Is Seidl's plan optimal for three particles with a Gaussian repulsion?

On a continuous line, the unit cells from x = 0 to 8 have constant densities ρ = A 0.2, B 0.2, C 0.2, D 0.3, E 0.4, F 0.4, G 0.6, H 0.7. Pairs at distance d repel with w = exp(−d²/6.25). V is the least mean repulsion of any plan, a joint distribution of the 3 positions with density ρ.

Bounds on V are rounded outwards (lower ones down, upper ones up), and percentages come from the printed numbers. Numbers after “at least” are rounded down, and those after “within” up, as is the constant κ.

With ∫xρ = 15.1 and ∫x²ρ = 90.60, the mean d² of a pair is at most (90.60 − 228.01/3) ≈ 14.6, which would need a fixed centre of mass. As w is falling and convex in d², V ≥ 0.290.

The running totals of ρ are 0.2, 0.4, 0.6, 0.9, 1.3, 1.7, 2.3, 3. Seidl's plan puts particles where they reach t, t + 1 and t + 2, for t uniform in (0, 1), moving linearly through
t | positions | repulsion, at the unrounded positions
0 | 0, 4.25, 6.5 | 0.502
0.2 | 1, 4.75, 6.83 | 0.609
0.3 | 1.5, 5, 7 | 0.676
0.4 | 2, 5.25, 7.14 | 0.763
0.6 | 3, 5.75, 7.43 | 0.979
0.7 | 3.33, 6, 7.57 | 1.051
0.9 | 4, 6.33, 7.86 | 1.201
1 | 4.25, 6.5, 8 | 1.248
Integrating over t gives V ≤ 0.868183. The plan would be optimal if w were convex in d, but w is concave below d ≈ 1.77. The tangent at d = 2.81 stays under w down to 0, and using it on that stretch makes w convex and gives V ≥ 0.809695. The two differ because neighbours come within 1.50.

A plan on cell centres becomes a continuous one, with the same distances, when all particles slide together across their cells. This one gives V ≤ 0.926:
probability | cells | d | repulsion, rounded
0.2 | AEG | 4, 6, 2 | 0.0773 + 0.0032 + 0.5273 = 0.6078
0.1 | BEG | 3, 5, 2 | 0.2369 + 0.0183 + 0.5273 = 0.7825
0.1 | BFH | 4, 6, 2 | 0.0773 + 0.0032 + 0.5273 = 0.6078
0.2 | CFH | 3, 5, 2 | 0.2369 + 0.0183 + 0.5273 = 0.7825
0.1 | DFH | 2, 4, 2 | 0.5273 + 0.0773 + 0.5273 = 1.1319
0.2 | DGH | 3, 4, 1 | 0.2369 + 0.0773 + 0.8521 = 1.1663
0.1 | EGH | 2, 3, 1 | 0.5273 + 0.2369 + 0.8521 = 1.6163

For a lower bound, take any plan and round each coordinate up or down at random, independently and without bias, to a mesh of spacing h. That adds a variance of h²/6 on average, so if w″ ≤ κ the repulsion rises by at most κh²/6 for each pair, or κh²/2 in all. Here w″ peaks at d² = 9.375, and κ = 0.143 suffices. Whatever the plan, each cell's weight goes equally to its ends, giving node occupations m. So for any potential u on the nodes, the rounded plan costs at least the mesh bound, Σmu + min(repulsion − Σu), minimized over all their configurations. For h = 1, with an optimal u rounded:
x = 0, 1, 2, 3, 4, 5, 6, 7, 8: m = 0.1, 0.2, 0.2, 0.25, 0.35, 0.4, 0.5, 0.65, 0.35; u = 0, 0.162, 0.337, 0.556, 0.905, 1.036, 1.201, 1.159, 0.775
Rounded down, Σmu is 2.5950 and the minimum is −1.7497, with particles at 3, 6 and 7.

Finer meshes, with upper bounds from sliding plans across cells of side h (the best of which stands for V in gap/V), give
h | nodes | mesh bound | κh²/2, rounded up | V ≥ | V ≤ | gap/V | time
1 | 9 | 0.845 | 0.072 | 0.773 | 0.926 | 18% | 0.01 s
1/2 | 17 | 0.8643 | 0.0179 | 0.8464 | 0.8761 | 3.4% | 0.01 s
1/4 | 33 | 0.8657 | 0.0045 | 0.8612 | 0.8684 | 0.83% | 0.02 s
1/8 | 65 | 0.86624 | 0.00112 | 0.86512 | 0.86656 | 0.17% | 0.06 s
1/16 | 129 | 0.86616 | 0.00028 | 0.86588 | 0.86628 | 0.046% | 0.3 s
1/32 | 257 | 0.866143 | 0.000070 | 0.866073 | 0.866188 | 0.013% | 2 s

In the finest mesh plan, particles can coincide, and the centre of mass has variance 0.57, against 0.62 in Seidl's. A particle's mean distance to its nearest neighbour, by its cell, is (uncertified)
cell | A | B | C | D | E | F | G | H
Seidl's plan | 4.00 | 3.50 | 3.00 | 2.57 | 2.17 | 1.79 | 1.83 | 1.68
mesh plan | 4.00 | 3.50 | 3.04 | 2.58 | 2.22 | 1.88 | 1.53 | 1.83

The best of these bounds are 0.866073 ≤ V ≤ 0.866188, so Seidl's plan is too high by at least 0.23%. Changing the range in w = exp(−d²/s), and taking the better of the mesh h = 1/16 and the bounds from Seidl's plan:
s | V ≥ | V ≤ | Seidl's plan | which is
1 | 0.05074 | 0.05075 | 0.05075 | optimal, as the tangent at d = 1.13 leaves w unchanged at all its distances
2.25 | 0.27491 | 0.27554 | 0.27554 | within 0.23%, but not proved optimal
16 | 1.5699 | 1.5703 | 1.6045 | too high by at least 2.1%
56.25 | 2.3838 | 2.3840 | 2.4321 | too high by at least 2.0%